4-state Potts model on the star lattice, with J₁, J₂, J₃ and J₄

The infinite star lattice has sites (0,−5), (−5,0), (5,0), (3,1), (1,3), (0,5), repeated with periods (4,4) and (−4,8), with metric R² = x² + xy + y². Each site has one of 4 colours s, and H = Σ J δ(sᵢ, sⱼ), counting each pair once, with couplings labelled by symmetry class.

class | R² | example | pairs per site
1 | 3 | (5,0) to (3,1) | 1
2 | 4 | (3,1) to (1,3) | 1/2
3 | 13 | (5,0) to (1,3) | 2
4 | 25 | (5,0) to (0,5) | 1

Bound the ground-state energy per site, E₀, for (J₁, J₂, J₃, J₄) = (20, −8, −21, 18), (3, −3, −1, 2), (6, −4, −2, −3) and (3, 1, −1, −1).

With spatial averages P = ⟨δ(sᵢ, sⱼ)⟩, the energy per site is E = J₁P₁ + (1/2)J₂P₂ + 2J₃P₃ + J₄P₄. An inequality that holds in every state of a small cluster can be averaged over all the cluster's symmetry images. That makes it a linear constraint on these moments in any configuration, periodic or not. Below, a, b, c, … are the values on a cluster's sites, in order, and brackets give the classes of their pairs. Each step adds a constraint that the last optimum violates, and minimizes E again. The steps were picked from a wider search, with the final certificate known.

For (20, −8, −21, 18), E = 20P₁ − 4P₂ − 42P₃ + 18P₄. Term by term, E ≥ −46 at the moments (P₁, P₂, P₃, P₄) = (0, 1, 1, 0).
On the triangle a (4,−1), b (5,0), c (1,3) [ab in class 1; ac, bc in 3], weights 1, 1, −1 give ⟨Σ N²⟩ = 3 + 2P₁ − 4P₃ ≥ 1, or L₁ = 1 + P₁ − 2P₃ ≥ 0. Here N is the total weight of the sites of one colour, and 4 integers with a given sum have the least Σ N² when as equal as possible. It was −1 at the last optimum; now linear programming gives E ≥ −26 at (1, 1, 1, 0).
On the triangle a (5,0), b (3,1), c (0,5) [ab in 1; bc in 3; ac in 4], weights 1, −1, 1 give ⟨Σ N²⟩ = 3 − 2P₁ − 2P₃ + 2P₄ ≥ 1, or L₂ = 1 − P₁ − P₃ + P₄ ≥ 0. It was −1; now E ≥ −76/3 at (1/3, 1, 2/3, 0).
On (5,0), (3,1), (1,3) [ab in 1; bc in 2; ac in 3], weights 1, 1, −1 give ⟨Σ N²⟩ = 3 + 2P₁ − 2P₂ − 2P₃ ≥ 1, or L₃ = 1 + P₁ − P₂ − P₃ ≥ 0. It was −1/3; now E ≥ −24 at (1/3, 2/3, 2/3, 0).
The certificate is E + 24 = 18L₁ + 2L₂ + 4L₃ + 16P₄, in which no term is negative. From above, a search of periodic cells suggests colour 1 where x − y ≡ 1, 2, 3 mod 8; otherwise colour 2 (12-site cell). Per cell 4 of 12, 4 of 6, 16 of 24 and 0 of 12 pairs are alike, which matches the optimum, so E₀ = −24.
Relative to the ordering energy (a uniformly random configuration’s energy minus this one’s), −2 + 24 = 22, the gap went 100%, 9.1%, 6.1%, 0, and dropping one constraint reopens it to 82% (L₁), 9.1% (L₂) or 6.1% (L₃). For general couplings the multipliers are (J₁ + J₂ − 2J₃)/3 on L₁, (−4J₁ − J₂ − 4J₃)/6 on L₂, −J₂/2 on L₃ and (4J₁ + J₂ + 4J₃ + 6J₄)/6 on P₄. Varying J₄ alone, the proof holds for J₄ ≥ 2.

For (3, −3, −1, 2), E = 3P₁ − (3/2)P₂ − 2P₃ + 2P₄. With L₁ to L₃, E ≥ −7/4 at (0, 1/2, 1/2, 0).
On a (4,−1), b (5,0), c (3,1), d (1,3) [ab, ac, bc in 1; cd in 2; ad, bd in 3], weights 1, 1, 1, −1 give ⟨Σ N²⟩ = 4 + 6P₁ − 2P₂ − 4P₃ ≥ 1+1, or L₄ = 1 + 3P₁ − P₂ − 2P₃ ≥ 0. It was −1/2; now E ≥ −3/2 at (0, 1, 0, 0).
The certificate is E + 3/2 = L₃ + (1/2)L₄ + (1/2)P₁ + 2P₄. Take colour 1 where 4x − y ≡ 4, 8 mod 12; colour 2 for 1, 11; otherwise colour 3 (6-site cell). Per cell 0 of 6, 3 of 3, 0 of 12 and 0 of 6 pairs are alike, which matches the optimum, so E₀ = −3/2.
Relative to the ordering energy, 3/8 + 3/2 = 15/8, the gap went 13%, 0, and dropping one constraint reopens it to 13% (L₄). Dropping just L₃ costs nothing. For general couplings the multipliers are 2J₃ − J₂ on L₃, (J₂ − 4J₃)/2 on L₄, (2J₁ − J₂ + 8J₃)/2 on P₁ and J₄ on P₄. Varying J₃ alone, the proof holds for −9/8 ≤ J₃ ≤ −3/4. Below −9/8 the structure is beaten by colour 1 where x − y ≡ 1, 2, 3 mod 8; otherwise colour 2 (12-site cell), with moments (1/3, 2/3, 2/3, 0).

For (6, −4, −2, −3), E = 6P₁ − 2P₂ − 4P₃ − 3P₄. With L₁ to L₄, E ≥ −5 at (0, 1, 0, 1).
The certificate is E + 5 = 2L₄ + 3(1 − P₄). Take colour 1 where x ≡ 0, 5, 7 mod 12; colour 2 for 4, 9, 11; otherwise colour 3 (18-site cell). Per cell 0 of 18, 9 of 9, 0 of 36 and 18 of 18 pairs are alike, which matches the optimum, so E₀ = −5.
Relative to the ordering energy, −3/4 + 5 = 17/4, dropping one constraint reopens the gap to 24% (L₄). The simpler choice of colour 1 where 4x − y ≡ 7, 8 mod 12; colour 2 for 1, 5; otherwise colour 3 (6-site cell) has moments (0, 0, 1/2, 1/2), so the certificate's nonzero term is 1 − P₄ = 1/2, and it lies 3·(1/2) = 3/2 above the lower bound.

For (3, 1, −1, −1), E = 3P₁ + (1/2)P₂ − 2P₃ − P₄. With L₁ to L₄, E ≥ −2 at (0, 0, 1/2, 1).
On the sites of L₂, weights 1, 1, −1 give ⟨Σ N²⟩ = 3 + 2P₁ − 2P₃ − 2P₄ ≥ 1, or L₅ = 1 + P₁ − P₃ − P₄ ≥ 0. It was −1/2; now E ≥ −3/2 at (0, 0, 1/2, 1/2).
The certificate is E + 3/2 = (1/2)L₁ + L₅ + (3/2)P₁ + (1/2)P₂. Take colour 1 where 4x − y ≡ 7, 8 mod 12; colour 2 for 1, 5; otherwise colour 3 (6-site cell). Per cell 0 of 6, 0 of 3, 6 of 12 and 3 of 6 pairs are alike, which matches the optimum, so E₀ = −3/2.
Relative to the ordering energy, 1/8 + 3/2 = 13/8, the gap went 31%, 0, and dropping one constraint reopens it to 31% (L₅). Dropping just L₁ costs nothing. As P₃ = 1/2 − (1/2)L₁ + (1/2)P₁, any configuration within ε of E₀ has 1/2 − ε ≤ P₃ ≤ 1/2 + (1/3)ε.

The searches whose results were kept took under 0.01 s, with candidate clusters and inequalities already listed.